Effective mass along ∇x from the ground state's density, in a tetragonal lattice with space group P4̄

In the infinite continuum, H = −∇² + (∇²√ρ)/√ρ has ground state √ρ, where

ρ = 1 − 0.2 C₁ − 0.15 C₂ + 0.25 C₃ + 0.8 C₄
C₁ = cos z
C₂ = cos x cos z + cos y cos z
C₃ = cos x sin z − cos y sin z
C₄ = sin x sin y sin z

The coordinates are the phases of the reciprocal basis vectors, in which ∇² = ∂x² + ∂y² + 0.75∂z². For small k along ∇x the lowest band is φ|k|². Bound φ = m/m*, which is also a mean-field condensate's superfluid fraction at this density.

Bounds and percentage ranges are rounded outwards (lower limits down, upper ones up). Percentages come from the printed numbers.

For periodic u, the state √ρ exp(iκ(x + u)) has energy κ²J, where J = ⟨ρ|∇(x + u)|²⟩ is a mean over the cell. The best u is exact to order κ², so φ = min J. Subdividing the cell proves 0.09 ≤ ρ ≤ 1.91, so φ ≥ 0.09. By Cauchy–Schwarz, any conserved current also gives a lower bound. A uniform one gives φ ≥ 1/⟨1/ρ⟩ ≥ 0.80, and straight streamlines (Leggett) the mean of each line's harmonic mean, φ ≥ 0.87. At fixed x, ρ averages to 1, so no u(x) improves on φ ≤ 1.

Any u has a residual r = ∇·ρ∇(x + u), and correcting it would lower J by exactly ⟨r (−∇·ρ∇)⁻¹ r⟩. Replacing ρ there by its extremes puts the minimum between J − R/0.09 and J − R/1.91, where R = ⟨r (−∇²)⁻¹ r⟩. These 37 waves are needed, with −∇²f = tf:

wave | t | mean square
f₁ = sin x sin z | 1.75 | 1/4
f₂ = sin x cos z | 1.75 | 1/4
f₃ = sin(x + y) sin z | 2.75 | 1/4
f₄ = sin(x − y) sin z | 2.75 | 1/4
f₅ = sin x | 1 | 1/2
f₆ = sin y | 1 | 1/2
f₇ = sin(x + y) | 2 | 1/2
f₈ = sin(x − y) | 2 | 1/2
f₉ = sin 2x | 4 | 1/2
f₁₀ = sin x sin 2z | 4 | 1/4
f₁₁ = sin x cos 2z | 4 | 1/4
f₁₂ = sin 2y | 4 | 1/2
f₁₃ = sin y sin 2z | 4 | 1/4
f₁₄ = sin y cos 2z | 4 | 1/4
f₁₅ = sin(2x + y) | 5 | 1/2
f₁₆ = sin(2x − y) | 5 | 1/2
f₁₇ = sin(x + 2y) | 5 | 1/2
f₁₈ = sin(x + y) sin 2z | 5 | 1/4
f₁₉ = sin(x + y) cos 2z | 5 | 1/4
f₂₀ = sin(x − y) sin 2z | 5 | 1/4
f₂₁ = sin(x − y) cos 2z | 5 | 1/4
f₂₂ = sin(x − 2y) | 5 | 1/2
f₂₃ = sin 2x sin 2z | 7 | 1/4
f₂₄ = sin 2x cos 2z | 7 | 1/4
f₂₅ = sin 2y cos 2z | 7 | 1/4
f₂₆ = sin(2x + 2y) | 8 | 1/2
f₂₇ = sin(2x + y) sin 2z | 8 | 1/4
f₂₈ = sin(2x + y) cos 2z | 8 | 1/4
f₂₉ = sin(2x − y) sin 2z | 8 | 1/4
f₃₀ = sin(2x − y) cos 2z | 8 | 1/4
f₃₁ = sin(2x − 2y) | 8 | 1/2
f₃₂ = sin(x + 2y) sin 2z | 8 | 1/4
f₃₃ = sin(x + 2y) cos 2z | 8 | 1/4
f₃₄ = sin(x − 2y) sin 2z | 8 | 1/4
f₃₅ = sin(x − 2y) cos 2z | 8 | 1/4
f₃₆ = sin(2x + 2y) cos 2z | 11 | 1/4
f₃₇ = sin(2x − 2y) cos 2z | 11 | 1/4

∇x·∇C₁ = 0, ∇x·∇C₂ = −f₂, ∇x·∇C₃ = −f₁ and ∇x·∇C₄ = 0.5 f₃ − 0.5 f₄. So u = 0 has r = −0.25 f₁ + 0.15 f₂ + 0.4 f₃ − 0.4 f₄ and R = 0.25²×(1/4)/1.75 + 0.15²×(1/4)/1.75 + 0.4²×(1/4)/2.75 + 0.4²×(1/4)/2.75 ≈ 0.04123, giving 0.541 ≤ φ ≤ 0.979, which gains nothing from below. Next vary u in f₁, f₂, f₃ and f₄.

−∇·(C₁∇f₁) = (5/4) f₁₀
−∇·(C₂∇f₁) = (5/8) f₁₈ + (5/8) f₂₀ + (7/8) f₂₃
−∇·(C₃∇f₁) = −(1/4) f₇ − (1/4) f₈ + (1/2) f₉ + (5/8) f₁₉ + (5/8) f₂₁ − (7/8) f₂₄
−∇·(C₄∇f₁) = −(3/8) f₁₄ − (1/4) f₁₅ + (1/4) f₁₆ + (7/16) f₂₈ − (7/16) f₃₀
−∇·(C₁∇f₂) = (1/2) f₅ + (5/4) f₁₁
−∇·(C₂∇f₂) = (1/4) f₇ + (1/4) f₈ + (1/2) f₉ + (5/8) f₁₉ + (5/8) f₂₁ + (7/8) f₂₄
−∇·(C₃∇f₂) = −(5/8) f₁₈ − (5/8) f₂₀ + (7/8) f₂₃
−∇·(C₄∇f₂) = (3/8) f₁₃ − (7/16) f₂₇ + (7/16) f₂₉
−∇·(C₁∇f₃) = (7/4) f₁₈
−∇·(C₂∇f₃) = (5/8) f₁₀ + (5/8) f₁₃ + (9/8) f₂₇ + (9/8) f₃₂
−∇·(C₃∇f₃) = −(1/4) f₅ + (1/4) f₆ + (5/8) f₁₁ − (5/8) f₁₄ + (3/4) f₁₅ − (3/4) f₁₇ − (9/8) f₂₈ + (9/8) f₃₃
−∇·(C₄∇f₃) = (1/4) f₉ + (1/4) f₁₂ − (7/16) f₂₄ − (7/16) f₂₅ − (1/2) f₂₆ + (11/16) f₃₆
−∇·(C₁∇f₄) = (7/4) f₂₀
−∇·(C₂∇f₄) = (5/8) f₁₀ − (5/8) f₁₃ + (9/8) f₂₉ + (9/8) f₃₄
−∇·(C₃∇f₄) = −(1/4) f₅ − (1/4) f₆ + (5/8) f₁₁ + (5/8) f₁₄ + (3/4) f₁₆ − (3/4) f₂₂ − (9/8) f₃₀ + (9/8) f₃₅
−∇·(C₄∇f₄) = −(1/4) f₉ + (1/4) f₁₂ + (7/16) f₂₄ − (7/16) f₂₅ + (1/2) f₃₁ − (11/16) f₃₇

With coefficients c₁, c₂, c₃ and c₄, J = 1 + 0.125 c₁ − 0.075 c₂ − 0.2 c₃ + 0.2 c₄ + 0.4375 c₁² + 0.4375 c₂² + 0.6875 c₃² + 0.6875 c₄². Near its minimum, u = −0.14 f₁ + 0.09 f₂ + 0.15 f₃ − 0.15 f₄ has J ≈ 0.9588 and
r = −0.005 f₁ − 0.0075 f₂ − 0.0125 f₃ + 0.0125 f₄ + 0.009 f₅ − 0.01875 f₆ − 0.005375 f₇ − 0.005375 f₈ − 0.03575 f₉ − 0.035 f₁₀ + 0.0225 f₁₁ + 0.001125 f₁₃ + 0.004875 f₁₄ − 0.056125 f₁₅ + 0.056125 f₁₆ + 0.028125 f₁₇ + 0.0534375 f₁₈ + 0.0303125 f₁₉ − 0.0515625 f₂₀ + 0.0303125 f₂₁ − 0.028125 f₂₂ − 0.0380625 f₂₃ + 0.0861875 f₂₄ + 0.06 f₂₆ + 0.0568125 f₂₇ + 0.0911875 f₂₈ − 0.0568125 f₂₉ − 0.0911875 f₃₀ + 0.06 f₃₁ + 0.0253125 f₃₂ − 0.0421875 f₃₃ − 0.0253125 f₃₄ + 0.0421875 f₃₅ − 0.0825 f₃₆ − 0.0825 f₃₇.
Then R ≈ 0.00365 (its largest parts being 8.6% from f₁₅, 8.6% from f₁₆ and 7.3% from f₂₄), so 0.918 ≤ φ ≤ 0.957. The best u has the symmetry of ∇x·∇ρ, and all such waves up to a cutoff give:

symmetrized waves in u | J ≤ | φ ≥ | φ ≤ | width/(1 − φ) | time
12 with t ≤ 2.75 | 0.959 | 0.922 | 0.957 | 76% | 2 ms
30 with t ≤ 5 | 0.958 | 0.933 | 0.956 | 50% | 2 ms
66 with t ≤ 9 | 0.9553 | 0.9475 | 0.9549 | 16% | 2 ms
152 with t ≤ 16 | 0.9545 | 0.9527 | 0.9544 | 3.7% | 3 ms
336 with t ≤ 26.75 | 0.95426 | 0.95393 | 0.95424 | 0.68% | 7 ms

So 1.04795 ≤ m*/m ≤ 1.04830. The table's percentages take 1 − φ as 0.04576. Second order in ρ − 1 gives 1 − 0.04123, which is provably too high, by 9.8% to 11% of 1 − φ. Along ∇z, φ lies in [0.9339, 0.9340], so that direction is heavier.

Changing the modulation gives:

ρ | second order | certified φ
1 − 0.1 C₁ − 0.075 C₂ + 0.125 C₃ + 0.4 C₄ | 0.9897 | [0.9894, 0.9895]
1 − 0.15 C₂ + 0.25 C₃ + 0.8 C₄ | 0.9588 | [0.9547, 0.9549]
1 − 0.2 C₁ + 0.25 C₃ + 0.8 C₄ | 0.9620 | [0.9577, 0.9580]
1 − 0.2 C₁ − 0.15 C₂ + 0.8 C₄ | 0.9677 | [0.9650, 0.9652]
1 − 0.2 C₁ − 0.15 C₂ + 0.25 C₃ | 0.9879 | [0.9874, 0.9875]